Testing whether energies add for a quadratic-plus-quartic potential in three dimensions

A particle in three dimensions has H = −∇² + V with V = 2r⁴ + 4r² (ħ²/2m = 1). E₀ is its lowest energy with angular momentum ℓ = 2. Writing ψ = r²Yf(r), with Y a spherical harmonic, makes f a radial function in 7 dimensions, with ∇²f = f″ + 6f′/r and weight r⁶. Let e₁ and e₂ be the corresponding energies with V replaced by V₁ = 2r⁴ and by V₂ = 4r². Prove or refute the claim E₀ ≥ e₁ + e₂.

Bounds are rounded outwards (lower ones down, upper ones up). Percentages and bounds on e₁ + e₂ come from the rounded numbers as printed.

Adding the two Hamiltonians counts the kinetic energy twice, so the claim is not automatic. For real W(r), integrating ‖f′ + Wf‖² by parts gives H = A†A + U, with A = d/dr + W and U = V + div W − W², where div W = W′ + 6W/r (it is enough to treat f that vanish near r = 0). As A†A ≥ 0, H ≥ inf U, and a number lies under U if the difference can be written with no negative term.

For V₁. With W = ar, U = 2r⁴ − a²r² + 7a, and inf U is largest near a = 2.41. For W = 5r/2,
  div W = 35/2 and W² = 25r²/4
  U = 2r⁴ − 25r²/4 + 35/2
  U − 63/5 = 2r⁴ − 25r²/4 + 49/10 = 2(r² − 25/16)² + 11/640 ≥ 0
so e₁ ≥ 63/5 = 12.6.

For V₂. With W = ar, U = (4 − a²)r² + 7a, and inf U is largest near a = 2.00. For W = 2r,
  div W = 14 and W² = 4r²
  U = 14
so e₂ ≥ 14.

For V. The state f = e^(−ar²/2) has ⟨rⁿ⁺²⟩/⟨rⁿ⟩ = (n + 7)/(2a), and kinetic energy 7a/2. So ⟨H⟩ = 7a/2 + 63/(2a²) + 14/a, which has a minimum near a = 3.12, and a = 3 gives E₀ ≤ 21/2 + 7/2 + 14/3 = 56/3 < 18.67.

So E₀ ≤ 18.67 < 26.60 ≤ e₁ + e₂, and the claim is false. Numerically (uncertified) e₁ ≈ 13.661, e₂ ≈ 14.000 and E₀ ≈ 18.599, so the sum is off by 49% of the height above the bottom of the well.